Density-matrix bounds for BeF₂ as F1–Be–F2 bends, (8e, 6o)

The model geometry is linear, with these bond lengths in Å: each Be–F 1.39. From there the angle F1–Be–F2 is set to θ = 90°, 105°, 120°, 135°, 150°, 165° and 180°. At each point H is the Coulomb Hamiltonian of 8 electrons in the 6 natural orbitals of a ¹A₁ CASSCF/def2-SVP solution, with 7 inner orbitals (4 a₁, 3 b₂) kept full. This finite model is defined by its integrals in double precision, and its lower bounds say nothing about the continuum.

Orbitals at 165° (C2v labels; main atomic weights):
1 (b₁): π(Be–F); F 2p 95%
2 (a₁): mixed; F 2p 93%
3 (b₂): nonbonding; F 2p 98%
4 (a₂): nonbonding π; F 2p 100%
5 (a₁): on Be; Be 2p 54%, Be 2s 9%, non-valence 33%
6 (b₁): Be 2pπ

E(θ) is H's lowest singlet eigenvalue, in millihartree (mEh) from −213.482 hartree. The correlation energy will mean its depth below the restricted Hartree–Fock solution of H that is reached from Φ, the closed-shell determinant of these orbitals with most weight in that state. How do the lower bounds hold up along this path, and do MP2 or coupled cluster fall below them?

Energy bounds are rounded outwards (lower ones down, upper ones up), and MP2, CCSD and CCSD(T) energies towards E. The bounds' gaps, and the percentages that follow, come from the printed numbers.

⟨H⟩ is linear in the one- and two-electron density matrices (the moments), so its minimum under conditions that every state obeys is a lower bound, here certified in interval arithmetic. The minimizing moments are called the optimum. With annihilators a, occupations n = a†a and their total N, ⟨B†B⟩ ≥ 0 for any linear combination B of monomials aa (D), a†a† (Q) or a†a (G). For aaa (T1) or a†aa (T2), the three-electron terms cancel in ⟨B†B + BB†⟩ ≥ 0. The moments are spin-invariant, and obey the sum rules ⟨X(N − 8)⟩ = ⟨XS_z⟩ = 0 for X = 1 or a†a.

Full CI gives the trial state Ψ (¹A₁), which is numerically exact, so the gaps below are the lower bounds' own slack.
θ | natural occupations | weight of Φ | correlation energy | E ≤
90° | 2.00 2.00 1.99 1.99 0.01 0.01 | 0.99 | 34.5 | 86.868
105° | 2.00 2.00 1.99 1.99 0.01 0.01 | 0.99 | 33.6 | 35.231
120° | 2.00 2.00 1.99 1.99 0.01 0.01 | 0.99 | 32.5 | 5.487
135° | 2.00 2.00 1.99 1.99 0.01 0.01 | 0.99 | 31.4 | −13.278
150° | 2.00 2.00 1.99 1.99 0.01 0.01 | 0.99 | 30.6 | −24.677
165° | 2.00 2.00 1.99 1.99 0.01 0.01 | 0.99 | 30.1 | −30.612
180° | 2.00 2.00 1.99 1.99 0.01 0.01 | 0.99 | 29.8 | −32.322

Lower bounds, with each gap as a share of the correlation energy:
θ | DQ | DQG | DQG+T1 | DQG+T1+T2
90° | 25.8 (177%) | 85.859 (2.9%) | 86.082 (2.3%) | 86.859 (0.026%)
105° | −22.8 (173%) | 34.276 (2.8%) | 34.469 (2.3%) | 35.221 (0.030%)
120° | −49.3 (169%) | 4.602 (2.7%) | 4.775 (2.2%) | 5.476 (0.034%)
135° | −65.4 (166%) | −14.093 (2.6%) | −13.937 (2.1%) | −13.289 (0.035%)
150° | −75.0 (164%) | −25.431 (2.5%) | −25.288 (2.0%) | −24.688 (0.036%)
165° | −79.8 (163%) | −31.308 (2.3%) | −31.174 (1.9%) | −30.624 (0.040%)
180° | −81.3 (164%) | −32.940 (2.1%) | −32.813 (1.6%) | −32.333 (0.037%)
mean seconds | 0.05 | 0.1 | 0.2 | 0.5

Next is the DQG optimum, uncertified. An eigenvalue is the least value of a condition's mean square over B with coefficients of norm 1 (– if above −10⁻⁵).
θ | DQG gap | largest difference from Ψ's occupations | T1 eigenvalue | T2 eigenvalue | gap closed by T1
90° | 1.009 | 0.0010 | −0.00030 | −0.00077 | 22%
105° | 0.955 | 0.0009 | −0.00031 | −0.00076 | 20%
120° | 0.885 | 0.0008 | −0.00030 | −0.00072 | 20%
135° | 0.815 | 0.0008 | −0.00028 | −0.00067 | 19%
150° | 0.754 | 0.0007 | −0.00026 | −0.00062 | 19%
165° | 0.696 | 0.0006 | −0.00023 | −0.00056 | 19%
180° | 0.618 | 0.0005 | −0.00020 | −0.00047 | 21%

At 90°, where the DQG gap is largest in mEh, Ψ has the leading weights |222200⟩ 0.988, |221111⟩ 0.0040, |222020⟩ 0.0020 (digits are occupations of that point's natural orbitals, in order). The DQG optimum violates T2, for example on orbitals 1 [mixed], 2 [π(Be–F)] and 5, 6 [partly outer F p]. Take B₁ = a†₁↓a₆↑a₂↓ and B₂ = a†₁↓a₅↓a₁↑ (braces are anticommutators).
rounded mean of | Ψ | DQG
{B₁†, B₁} = (1−n₁↓)n₂↓n₆↑ + n₁↓(1−n₂↓)(1−n₆↑) = n₁↓ − n₁↓n₂↓ − n₁↓n₆↑ + n₂↓n₆↑ | 0.00224 | 0.00250
{B₂†, B₂} = n₁↑(1−n₁↓)n₅↓ + (1−n₁↑)n₁↓(1−n₅↓) | 0.00070 | 0.00022
{B₁†, B₂} = [(1−n₁↓) + n₁↓]a†₂↓a†₆↑a₅↓a₁↑ = a†₂↓a†₆↑a₅↓a₁↑ | −0.00113 | −0.00116
In the last column the cross term's size exceeds the Cauchy–Schwarz limit √(0.00250×0.00022) = 0.00074. For B = B₁ + 2B₂, ⟨B†B + BB†⟩ = 0.00250 + 4×0.00022 − 4×0.00116 = −0.00126, against 0.00052 in Ψ. Alone, this 2×2 block gives E ≥ 85.882, closing 2.3% of the gap.

That optimum also violates T1, for example on orbitals 1 [mixed], 3 [nonbonding], 4 [nonbonding π] and 5, 6 [partly outer F p]. Take B₁ = a₄↓a₃↑a₁↑, B₂ = a₄↑a₃↑a₁↓, B₃ = a₆↑a₅↓a₁↑ and B₄ = a₆↑a₅↑a₁↓, with {B₁†, B₄} = {B₂†, B₃} = 0.
rounded mean of | Ψ | DQG
{B₁†, B₁} = n₁↑n₃↑n₄↓ + (1−n₁↑)(1−n₃↑)(1−n₄↓) = 1 − n₁↑ − n₃↑ − n₄↓ + n₁↑n₃↑ + n₁↑n₄↓ + n₃↑n₄↓ | 0.99154 | 0.99144
{B₂†, B₂} = n₁↓n₃↑n₄↑ + (1−n₁↓)(1−n₃↑)(1−n₄↑) | 0.99123 | 0.99072
{B₃†, B₃} = n₁↑n₅↓n₆↑ + (1−n₁↑)(1−n₅↓)(1−n₆↑) | 0.00133 | 0.00129
{B₄†, B₄} = n₁↓n₅↑n₆↑ + (1−n₁↓)(1−n₅↑)(1−n₆↑) | 0.00152 | 0.00124
{B₁†, B₂} = [n₃↑ + (1−n₃↑)]a†₁↑a†₄↓a₄↑a₁↓ = a†₁↑a†₄↓a₄↑a₁↓ | 0.00000 | 0.00000
{B₁†, B₃} = [n₁↑ + (1−n₁↑)]a†₃↑a†₄↓a₆↑a₅↓ = a†₃↑a†₄↓a₆↑a₅↓ | −0.03379 | −0.03399
{B₂†, B₄} = [n₁↓ + (1−n₁↓)]a†₃↑a†₄↑a₆↑a₅↑ = a†₃↑a†₄↑a₆↑a₅↑ | −0.02868 | −0.02565
{B₃†, B₄} = [n₆↑ + (1−n₆↑)]a†₁↑a†₅↓a₅↑a₁↓ = a†₁↑a†₅↓a₅↑a₁↓ | 0.00020 | 0.00040
For B = 2B₁ − B₂ + 50B₃ − 30B₄, the last column gives ⟨B†B + BB†⟩ = 4×0.99144 + 0.99072 + 2500×0.00129 + 900×0.00124 − 4×0.00000 − 200×0.03399 − 60×0.02565 − 3000×0.00040 = −0.23952, against 0.57159 in Ψ. Alone, this 4×4 block gives E ≥ 85.861, closing 0.2% of the gap.

At 165°, Ψ has the leading weights |222200⟩ 0.989, |221111⟩ 0.0035, |112211⟩ 0.0023. The DQG optimum violates T2, for example on orbitals 1 [π(Be–F)], 2 [mixed], 5 [on Be] and 6 [Be 2pπ]. Take B₁ = a†₂↓a₅↑a₁↓ and B₂ = a†₂↓a₆↓a₂↑.
rounded mean of | Ψ | DQG
{B₁†, B₁} = n₁↓(1−n₂↓)n₅↑ + (1−n₁↓)n₂↓(1−n₅↑) = n₂↓ − n₁↓n₂↓ + n₁↓n₅↑ − n₂↓n₅↑ | 0.00246 | 0.00269
{B₂†, B₂} = n₂↑(1−n₂↓)n₆↓ + (1−n₂↑)n₂↓(1−n₆↓) | 0.00103 | 0.00061
{B₁†, B₂} = [(1−n₂↓) + n₂↓]a†₁↓a†₅↑a₆↓a₂↑ = a†₁↓a†₅↑a₆↓a₂↑ | −0.00150 | −0.00154
In the last column the cross term's size exceeds the Cauchy–Schwarz limit √(0.00269×0.00061) = 0.00128. For B = B₁ + 2B₂, ⟨B†B + BB†⟩ = 0.00269 + 4×0.00061 − 4×0.00154 = −0.00103, against 0.00058 in Ψ. Alone, this 2×2 block gives E ≥ −31.285, closing 3.3% of the gap.

At 180°, Ψ has the leading weights |222200⟩ 0.989, |221111⟩ 0.0035, |112211⟩ 0.0024. The DQG optimum violates T2, for example on orbitals 1, 2 [π(Be–F)] and 5, 6 [Be 2pπ]. Take B₁ = a†₂↓a₆↑a₁↓ and B₂ = a†₂↓a₅↓a₂↑.
rounded mean of | Ψ | DQG
{B₁†, B₁} = n₁↓(1−n₂↓)n₆↑ + (1−n₁↓)n₂↓(1−n₆↑) = n₂↓ − n₁↓n₂↓ + n₁↓n₆↑ − n₂↓n₆↑ | 0.00231 | 0.00259
{B₂†, B₂} = n₂↑(1−n₂↓)n₅↓ + (1−n₂↑)n₂↓(1−n₅↓) | 0.00109 | 0.00072
{B₁†, B₂} = [(1−n₂↓) + n₂↓]a†₁↓a†₆↑a₅↓a₂↑ = a†₁↓a†₆↑a₅↓a₂↑ | 0.00151 | 0.00155
In the last column the cross term's size exceeds the Cauchy–Schwarz limit √(0.00259×0.00072) = 0.00137. For B = B₁ − 2B₂, ⟨B†B + BB†⟩ = 0.00259 + 4×0.00072 − 4×0.00155 = −0.00073, against 0.00063 in Ψ. Alone, this 2×2 block gives E ≥ −32.920, closing 3.2% of the gap.

MP2, CCSD (iterated from the CISD amplitudes) and CCSD(T) are floating-point values for the same H, on the restricted Hartree–Fock solution that Φ relaxes to.
θ | HOMO–LUMO gap (hartree) | MP2 | CCSD | CCSD(T)
90° | 1.38 | 90.6 | 87.74 | 86.940
105° | 1.38 | 38.6 | 36.15 | 35.295
120° | 1.39 | 8.4 | 6.41 | 5.538
135° | 1.39 | −10.7 | −12.37 | −13.238
150° | 1.40 | −22.4 | −23.78 | −24.648
165° | 1.40 | −28.6 | −29.72 | −30.592
180° | 1.40 | −30.49 | −31.41 | −32.309
All the values shown lie above the upper bounds, and so above E.

One point's lower bound and another's upper bound enclose E(90°) − E(180°), which the trial energies put at 119.19.
conditions | at least | at most | width over that
DQG | 85.859 − (−32.322) = 118.181 | 86.868 − (−32.940) = 119.808 | 1.4%
DQG+T1 | 86.082 − (−32.322) = 118.404 | 86.868 − (−32.813) = 119.681 | 1.1%
DQG+T1+T2 | 86.859 − (−32.322) = 119.181 | 86.868 − (−32.333) = 119.201 | 0.017%
DQG proves that 180° is the lowest of these points in this orbital space, whereas DQ cannot rule out 120°, 135°, 150° or 165°.